Quantum Max Cut on a triangle-free graph with 9 vertices and 13 edges, with weights

On 9 qubits, hᵢⱼ = (1 − SWAPᵢⱼ)/2 projects on a singlet. Bound the top eigenvalue λ of Σ w hᵢⱼ over the 13 edges:
w = 2 on 2–3
w = 1 on 1–2, 1–5, 2–7, 3–4, 3–9, 4–5, 5–6, 5–8, 6–7, 6–9, 7–8, 8–9

Bounds are rounded outwards (lower ones down, upper ones up). Percentages come from the printed bounds, and the share of λ that the matching achieves is rounded down.

Any state's score bounds λ from below. A maximum cut, {1,3,5,7,9} | {2,4,6,8}, misses 1–5, 3–9, and scores 12/2 as a product state. Singlets on the matching 1–5, 2–3, 6–9, 7–8 leave 1/4 on the other edges, and score 5 + 9/4 = 7.25.

From above, a star of d edges has Σh ≤ (d+1)/2, so the positive parts of 2⟨h⟩ − 1 form a fractional matching. Its dual, yᵢ + yⱼ ≥ w with y = 1 on {2,3,5,7,9} (0 elsewhere), gives λ ≤ (14 + 5)/2 = 9.5.

Squares of Hermitian operators are nonnegative, and expand by h² = h and {hᵢⱼ, hᵢₖ} = (hᵢⱼ + hᵢₖ − hⱼₖ)/2. Images are under the 4 symmetries generated by (1 4)(2 3)(7 9) and (6 8).
  (9 − 5(h₁₂ + h₂₃) − 3h₂₇)² = 81 − 45(h₁₂ + h₂₃) − 30h₂₇ − 12.5h₁₃ − 7.5(h₁₇ + h₃₇), weight 3, 2 images
  (4 − 2(h₁₅ + h₄₅) − (h₅₆ + h₅₈))² = 16 − 8(h₁₅ + h₄₅) − 4.5(h₅₆ + h₅₈) − 2h₁₄ − (h₁₆ + h₁₈ + h₄₆ + h₄₈) − 0.5h₆₈, weight 17
  (9 − 3h₅₆ − 5(h₆₇ + h₆₉))² = 81 − 30h₅₆ − 45(h₆₇ + h₆₉) − 7.5(h₅₇ + h₅₉) − 12.5h₇₉, weight 2, 2 images
  (2 − (h₂₇ + h₆₇ + h₇₈))² = 4 − 2(h₂₇ + h₆₇ + h₇₈) − 0.5(h₂₆ + h₂₈ + h₆₈), weight 23, 2 images
The weighted sum is ≥ 0, with constant 2×3×81 + 17×16 + 2×2×81 + 2×23×4 = 1266. Dropping non-edges, each coefficient of −h should reach 136w:
  1–2, 3–4: 3×45 = 135, short by 1 each
  1–5, 4–5: 17×8 = 136
  2–3: 2×3×45 = 270, short by 2
  2–7, 3–9: 3×30 + 23×2 = 136
  5–6, 5–8: 17×4.5 + 2×30 = 136.5
  6–7, 6–9, 7–8, 8–9: 2×45 + 23×2 = 136
Since h ≤ 1, λ ≤ (1266 + 4)/136 < 9.3383.

Diagonalization certifies 8.44576 ≤ λ ≤ 8.44577. Measured from the lower end, the stars are 12% off and these squares 11%. At level k of a hierarchy, a semidefinite program finds the best sum of squares of degree-k polynomials in Paulis or swaps:
  Pauli level 1 (17 moments): λ ≤ 11.9811, 42% off
  swap level 1 (152 moments): λ ≤ 8.6072, 1.9% off
  Pauli level 2 (152 moments, 0.1 s): λ ≤ 8.5019, 0.66% off
  swap level 1 plus products of two edges (378 moments, 0.4 s): λ ≤ 8.44577, <0.001% off

Uncertified ⟨h⟩ at swap level 1 (in brackets, the top eigenstate), for one edge of each symmetry class: 0.56 (0.37) on 1–2, 0.61 (0.66) on 1–5, 0.78 (0.93) on 2–3, 0.45 (0.35) on 2–7, 0.55 (0.53) on 5–6, 0.68 (0.70) on 6–7. The relaxation puts 12.111 on the 36 pairs within {1…9}, where a total spin ≥ 1/2 allows (9 − 1)(9 + 3)/8 = 12. That constraint alone gives 8.5937, closing 8% of the gap. Summed before rounding, the relaxation puts 3.121 on 1–2, 1–5, 2–3, 3–4, 4–5 (unweighted), whose top eigenvalue is ≈ 3.118. That constraint alone gains almost nothing.

Total spin 9/2 scores 0. For each lower total spin S, the top eigenvalue, and its bound from swap level 1 with ⟨hS²⟩ = S(S+1)⟨h⟩ imposed:
  S = 7/2, irrep [8,1], dimension 9 − 1 = 8: x/2 ≈ 3.254, where x³ − 11x² + 34x − 31 = 0; bound 3.257
  S = 5/2, irrep [7,2], dimension 36 − 9 = 27: 6.049; bound 6.121
  S = 3/2, irrep [6,3], dimension 84 − 36 = 48: 7.725; bound 7.838
  S = 1/2, irrep [5,4], dimension 126 − 84 = 42: 8.446; bound 8.584
Only S = 1/2 has a bound reaching λ.

By the printed squares alone, the matching achieves 7.25/9.3383 ≥ 77.6% of λ.